41 particles with the inverse-cube repulsion 1/r³ in a periodic 2D cell

41 identical classical particles lie in a periodic cell of area 41, which is a √3 : 2 rectangle. They and their images interact by v(r) = 1/r³. Enclose e₀, the least value of the energy per particle e.

Bounds, including those on the frustration, are rounded outwards (lower ones down, upper ones up). Gaps come from the printed bounds.

The edges are 5.959, 6.881, and the wave exp(2πik·x) with indices (n₁ n₂) has k² = q/142.028, where q = 4n₁² + 3n₂². Take Ewald's split v = s + w with s = ∫ exp(−τr²) τ^(1/2) dτ/Γ(3/2) over τ > π, and let a hat denote the Fourier transform. Then e = b + ½ Σ s(r) + ½ Σ m ŵ(k). The first sum is over a particle's partners and images, averaged over particles, and the second over k ≠ 0, with m = |Σ exp(2πik·x)|²/1681. The constant is b = [ŵ(0) − w(0)]/2 = 4.18879. Both sums are nonnegative, so e₀ ≥ 4.188.

A Bravais lattice fits if its reciprocal basis has integer indices with determinant ±41. The best found are:
basis | q | first three r (partners) | ½ Σ s | ½ Σ m ŵ | e, at most
(6 1) (1 7) | 147, 151 | 1.017 (2), 1.031 (2), 1.21 (2) | 0.17582 | 0.11323 | 4.4779
(4 −5) (5 4) | 139, 148 | 0.989 (2), 1.021 (2), 1.319 (2) | 0.19652 | 0.12420 | 4.5096
(5 3) (2 −7) | 127, 163 | 0.946 (2), 1.071 (2), 1.311 (2) | 0.2153 | 0.1334 | 4.5375
(1 6) (7 1) | 112, 199 | 0.888 (2), 1.184 (2), 1.242 (2) | 0.281 | 0.165 | 4.635
The best of 304 numerical descents is lower by 0.0065. A particle's nearest partners average 0.2 at 0.93–0.94, 0.1 at 0.96, 0.1 at 1.00, 4.73 at 1.01–1.13, 0.39 at 1.15–1.17 and 0.1 at 1.18, and its verified energy gives e₀ ≤ 4.4714.

Following Delsarte and Yudin, move a function g(x) = Σ g_k cos(2πk·x)/41 from the first sum to the second. Both stay nonnegative if g lies below s summed over images and g_k ≥ −ŵ(k), and the bound rises by [g₀ − g(0)]/2. Linear programs find g, and Taylor bounds on boxes prove the inequality. Gaps are relative to the 0.283 between b and the upper bound. Unused waves have g_k = 0, so their ½ Σ m ŵ is dropped, which is listed for the best trial on the same scale. The relaxed (dual) optimum can give an unused wave an impossible m ≤ −0.002, and the first with k² < 5.5 is named.
q up to | waves | lower bound | gap | dropped | violated | seconds
43 | 40 | 4.209 | 93% | 39% | m(3 2) = −0.56 | 0.2
91 | 86 | 4.317 | 55% | 38% | m(5 0) = −0.051 | 0.2
156 | 146 | 4.348 | 44% | 10% | m(6 4) = −0.027 | 0.7
316 | 288 | 4.4469 | 8.7% | under 0.1% | m(9 0) = −0.26 | 0.4
475 | 432 | 4.4499 | 7.6% | under 0.1% | m(11 1) = −0.071 | 1.1
711 | 652 | 4.4501 | 7.5% | under 0.1% | m(12 7) = −0.063 | 1.5
So 4.4501 ≤ e₀ ≤ 4.4714.

Some waves of the best certificate, with m averaged over those related by symmetry (uncertified; 0 means zero within the solvers' tolerance):
indices | number | q | k | ŵ | ŵ + g_k | m, relaxed | m, trial
(0 1) | 2 | 3 | 0.145 | 7.65 | 8.42 | 0 | 7×10⁻⁶
(1 0) | 2 | 4 | 0.168 | 7.04 | 7.78 | 0 | 5×10⁻⁵
(1 1) | 4 | 7 | 0.222 | 5.70 | 6.37 | 0 | 9×10⁻⁶
(3 1) | 4 | 39 | 0.524 | 1.39 | 1.56 | 0 | 0.00031
(2 6) | 4 | 124 | 0.934 | 0.102 | 0.0329 | 0 | 0.0095
(5 3) | 4 | 127 | 0.946 | 0.0937 | 0.024 | 0 | 0.0037
(4 5) | 4 | 139 | 0.989 | 0.0672 | 0.0065 | 0 | 0.0061
(3 6) | 4 | 144 | 1.007 | 0.0586 | 0.0044 | 0 | 0.043
(6 0) | 2 | 144 | 1.007 | 0.0586 | 0 | 0.039 | 0.0028
(0 7) | 2 | 147 | 1.017 | 0.0540 | 0.0012 | 0 | 0.0095
(6 1) | 4 | 147 | 1.017 | 0.0540 | 0 | 0.055 | 0.026
(5 4) | 4 | 148 | 1.021 | 0.0525 | 0.0012 | 0 | 0.0096
(1 7) | 4 | 151 | 1.031 | 0.0484 | 0 | 0.21 | 0.29
(6 2) | 4 | 156 | 1.048 | 0.0423 | 0 | 0.25 | 0.43
(2 7) | 4 | 163 | 1.071 | 0.0350 | 0 | 0.22 | 0.063
(6 3) | 4 | 171 | 1.097 | 0.0283 | 0 | 0.17 | 0.028
(4 6) | 4 | 172 | 1.100 | 0.0275 | 0 | 0.19 | 0.058
(5 5) | 4 | 175 | 1.110 | 0.0254 | 0 | 0.32 | 0.32
(3 7) | 4 | 183 | 1.135 | 0.0206 | 0 | 0.00061 | 0.010
(0 8) | 2 | 192 | 1.163 | 0.0162 | 0 | 0.082 | 0.018
(6 4) | 4 | 192 | 1.163 | 0.0162 | 0.0027 | 0 | 0.0046
Over all waves, and from unrounded values, the trial's ½ Σ (ŵ + g_k) m is 43% of the gap, with 5% from (3 1), and its pairs' s − g is the rest.

The infinite triangular crystal has e = 4.44637. This cell provably frustrates it, by between 0.0037 and 0.026 per particle.